Magnetization curves of an Ising model on the AlB₂-type lattice, with J₁, J₂, J₃ and J₃′

The infinite AlB₂-type lattice consists of the integer points (x, y, z) with z even and x − y divisible by 3 (type A), or z odd and x − y not divisible by 3 (type B), with metric R² = 2x² + 2xy + 2y² + z². Each site has a spin σ = ±1, and H = Σ J σᵢσⱼ, counting each pair once, with couplings labelled by symmetry class.

class | R² | example | pairs per site
1 | 2 | (1,0,1) to (0,1,1), B–B | 1
2 | 3 | (0,0,0) to (1,0,1), A–B | 4
3 | 4 | (1,0,−1) to (1,0,1), B–B | 2/3
3′ | 4 | (0,0,0) to (0,0,2), A–A | 1/3

Bound the least energy per site E₀ at each magnetization M from 0 to 1, for (J₁, J₂, J₃, J₃′) = (10, −4, 3, 4), (12, 1, −2, 3) and (−10, 7, −5, 2).

With spatial averages M = ⟨σ⟩ and C = ⟨σᵢσⱼ⟩, the energy per site is E = J₁C₁ + 4J₂C₂ + (2/3)J₃C₃ + (1/3)J₃′C₃′. An inequality that holds in every state of a small cluster can be averaged over all the cluster's symmetry images. That makes it a linear constraint on these moments in any configuration, periodic or not. Below, a, b, c, … are the values on a cluster's sites, in order, and brackets give the classes of their pairs. Coexisting domains of two structures attain the chord between their points (M, E). Kanamori's method proves a chord to be E₀ by writing E minus the chord as a sum of nonnegative terms. Overall M = (M_A + 2M_B)/3.

For (10, −4, 3, 4), E = 10C₁ − 16C₂ + 2C₃ + (4/3)C₃′. A search of periodic cells suggests these structures, with moments (M_A, M_B, C₁, C₂, C₃, C₃′):
I: σ = −1 only where 4x − 4y + 3z ≡ 0, 5, 7 mod 12 (6-site cell); (0, 0, −1, 0, −1, −1); M = 0, E = −40/3
II: σ = −1 only where 4x − 4y + 3z ≡ 1, 11 mod 12 (6-site cell); (1, 0, −1, 0, −1, 1); M = 1/3, E = −32/3
III: σ = +1 everywhere; (1, 1, 1, 1, 1, 1); M = 1, E = −8/3

On the pair a (0,0,0), b (0,0,2) [types AA; in class 3′], L₁ = ⟨(1−a)(1−b)⟩ = 1 − 2M_A + C₃′ ≥ 0.
On (1,0,−1), (1,0,1) [types BB; in class 3], L₂ = ⟨(1−a)(1−b)⟩ = 1 − 2M_B + C₃ ≥ 0.
On (1,0,1), (0,1,1) [types BB; in class 1], L₃ = ⟨(1−a)(1−b)⟩ = 1 − 2M_B + C₁ ≥ 0.
On the triangle a (0,0,0), b (1,0,1), c (0,1,1) [types ABB; bc in class 1; ab, ac in 2], ⟨(b+c−a)²⟩ = 3 + 2C₁ − 4C₂ ≥ 1, as the sum is odd, so L₄ = 1 + C₁ − 2C₂ ≥ 0.
Chord I–II is exact, as E − (8M − 40/3) = (4/3)L₁ + 2L₂ + (2/3)L₃ + 8L₄ + (4/3)(1 + C₁) ≥ 0.
Chord II–III is exact, as E − (12M − 44/3) = (4/3)L₁ + 2L₂ + 2L₃ + 8L₄ + (4/3)(1 − M_A) ≥ 0.

So in a field, with energy E − hM, M = 0 for 0 < h < 8, M = 1/3 for 8 < h < 12 and M = 1 for h > 12. A linear program at fixed M also bounds E₀, starting from the range that the one-site moments leave each term alone (Fréchet's inequalities). The table gives its bound at the M of I and II as larger clusters are admitted, and the worst gap there, relative to the 40/3 by which I beats a random arrangement with the same M, which has E = 0.

M | 0 | 1/3 | gap
each term alone (Fréchet) | −88/3 | −184/9 | 120%
plus L on ≤ 3 sites | −40/3 | −32/3 | 0

For (12, 1, −2, 3), E = 12C₁ + 4C₂ − (4/3)C₃ + C₃′. The candidates are:
IV: σ = −1 only where 4x − 4y + 3z ≡ 0, 1, 7 mod 12 (6-site cell); (0, 0, −1, 0, 1, −1); M = 0, E = −43/3
V: σ = −1 only where x − y ≡ 1 mod 3 (3-site cell); (1, 0, −1, 0, 1, 1); M = 1/3, E = −37/3
III: M = 1, E = 47/3

On the sites of L₄, (a+b+c)² ≥ 1 gives L₅ = 1 + C₁ + 2C₂ ≥ 0.
Chord IV–V is exact, as E − (6M − 43/3) = L₁ + 2L₃ + 2L₅ + 8(1 + C₁) + (4/3)(1 − C₃) ≥ 0.
On (0,0,0), (1,0,1) [types AB; in class 2], L₆ = ⟨(1−a)(1−b)⟩ = 1 − M_A − M_B + C₂ ≥ 0.
Chord V–III is exact, as E − (42M − 79/3) = L₁ + 12L₃ + 4L₆ + 8(1 − M_A) + (4/3)(1 − C₃) ≥ 0.
So M = 0 for 0 < h < 6, M = 1/3 for 6 < h < 42 and M = 1 for h > 42. At M = 0 the linear program's bound, with Fréchet's inequalities always kept, drops from −43/3 to −55/3 without L₅. No other single L matters there.

For (−10, 7, −5, 2), E = −10C₁ + 28C₂ − (10/3)C₃ + (2/3)C₃′. The candidates are:
VI: σ = +1 on type A and σ = −1 on type B; (1, −1, 1, −1, 1, 1); M = −1/3, E = −122/3
VII: σ = −1 on type A and σ = +1 on type B; (−1, 1, 1, −1, 1, 1); M = 1/3, E = −122/3
VIII: σ = −1 only where z ≡ 0 mod 4 (6-site cell); (0, 1, 1, 0, 1, −1); M = 2/3, E = −14
III: M = 1, E = 46/3

On (0,0,0), (1,0,1), (0,0,2) [types ABA; ab, bc in 2; ac in 3′], (a+b+c)² ≥ 1 gives L₇ = 1 + 2C₂ + C₃′ ≥ 0.
Chord VI–VII is exact, as E + 122/3 = (2/3)L₇ + 10(1 − C₁) + (80/3)(1 + C₂) + (10/3)(1 − C₃) ≥ 0.
Chord VII–VIII is exact, as E − (80M − 202/3) = (80/3)L₆ + (2/3)L₇ + (80/3)(1 − M_B) + 10(1 − C₁) + (10/3)(1 − C₃) ≥ 0.
Chord VIII–III is exact, as E − (88M − 218/3) = (2/3)L₁ + 28L₆ + (92/3)(1 − M_B) + 10(1 − C₁) + (10/3)(1 − C₃) ≥ 0.
So M = 1/3 for 0 < h < 80, M = 2/3 for 80 < h < 88 and M = 1 for h > 88.

The searches whose results were kept took under 0.01 s, with candidate clusters and inequalities already listed.